Proving the ground-state spin of a ligand-bridged pair of ions of spin 1 and 3/2, with a hole as the crystal field varies

The cluster has six orbitals and six electrons, with model parameters in eV:
- ion A: orbitals d₁ and d₂ at ε = −5.4; U = 5, J = 0.8
- ligand L: orbital p at ε = −4; U = 4
- ion B: orbitals d₁, d₂ and d₃ at ε = −8.8; U = 5, J = 0.8
Each atom has Σ εᵢnᵢ + U Σ nᵢ↑nᵢ↓, plus Kanamori's (U − 5J/2)nᵢnⱼ − 2J Sᵢ·Sⱼ + J(c†ᵢ↑c†ᵢ↓cⱼ↓cⱼ↑ + h.c.) for each pair of its orbitals. The hopping −t Σσ (c†ᵢσ cⱼσ + h.c.) has t = 1.2 for A(d₁)–L(p) and B(d₁)–L(p).

Let H(λ) be this Hamiltonian with λ eV added to the levels of A(d₂) and B(d₂). E(S) is the finite model's lowest energy with six electrons and total spin S. Which spin is lowest at each point of 1.5 ≤ λ ≤ 4?

Lower bounds are rounded down (after a tiny safety margin that can shift even round values), intervals where the spin is proved are rounded inwards, and those that contain a crossing outwards. Percentages come from the printed intervals.

Values on a grid prove nothing in between, but each E is a minimum of functions linear in λ, and so is concave. It therefore lies above the chord through any two lower bounds, between their points, and below the straight line ⟨H(λ)⟩ of any one trial state, whose slope is that state's occupation of the raised orbitals. The lower bounds below come from verified Cholesky factorizations (the numbers of multiplets are 175 for S = 0, 189 for S = 1 and 35 for S = 2; 0.3 s in all), and the lines from the lowest state at each point, rounded upwards.

λ | E(0) ≥ | line above E(0) | E(1) ≥ | line above E(1) | E(2) ≥ | line above E(2) | other spins ≥
1.5 | −28.6275 | −31.6274 + 2.0001λ | −29.0274 | −32.0273 + 2.0001λ | −29.1935 | −32.1934 + 2.0001λ | −27.8001
2 | −27.6275 | −31.6274 + 2.0001λ | −28.1016 | −30.1769 + 1.0378λ | −28.1935 | −32.1934 + 2.0001λ | −26.8001
2.5 | −27.3108 | −27.4968 + 0.0745λ | −27.5860 | −30.1501 + 1.0257λ | −27.1935 | −32.1934 + 2.0001λ | −25.8001
3 | −27.2792 | −27.4392 + 0.0534λ | −27.0751 | −30.1307 + 1.0186λ | −26.6049 | −29.6448 + 1.0134λ | −24.8001
4 | −27.2385 | −27.363 + 0.0312λ | −26.8276 | −26.9416 + 0.0286λ | −25.5945 | −29.6265 + 1.0081λ | −22.8001

The lines above E(0) from λ = 3 and 4 meet at λ ≈ 3.4324, at a height of −27.2559. The nearest rival chord, under E(1), is at −26.9681 there and clears both ends too, so S = 0 on that whole interval. Between λ = 2 and 2.5, the chord under E(1) minus the line −32.1934 + 2.0001λ above E(2) goes from 0.0916 to −0.39285, which gives S = 2 from 2 up to 2.0945. Between λ = 2.5 and 2, the chord under E(2) minus the line −30.1501 + 1.0257λ above E(1) goes from 0.39235 to −0.0948, which gives S = 1 from 2.5 down to 2.098. Between λ = 3 and 2.5, the chord under E(1) minus the line −27.4392 + 0.0534λ above E(0) goes from 0.2039 to −0.2803, which gives S = 0 from 3 down to 2.7895. The points were chosen one at a time, each near the middle of a long stretch that was still open. Using every interval's chords and the lines from its two ends, they decide this much:

point added | proved | share of the range left open
1.5 and 4 | S = 2 on (1.5, 1.64); S = 0 on (3.52, 4) | 75%
3 | S = 2 on (1.5, 1.73); S = 0 on (2.84, 4) | 44%
2.5 | S = 2 on (1.5, 1.79); S = 1 on (2.1, 2.78); S = 0 on (2.79, 4) | 13%
2 | S = 2 on (1.5, 2.0945); S = 1 on (2.0959, 2.7861); S = 0 on (2.7895, 4) | 0.19%

The quintet and the triplet cross somewhere in 2.0945 ≤ λ ≤ 2.0959. At λ = 2 their lines' slopes are 2.0001 and 1.0378, so raising λ favours the triplet. The triplet and the singlet cross somewhere in 2.7861 ≤ λ ≤ 2.7895. At λ = 3 their lines' slopes are 1.0186 and 0.0534, so raising λ favours the singlet.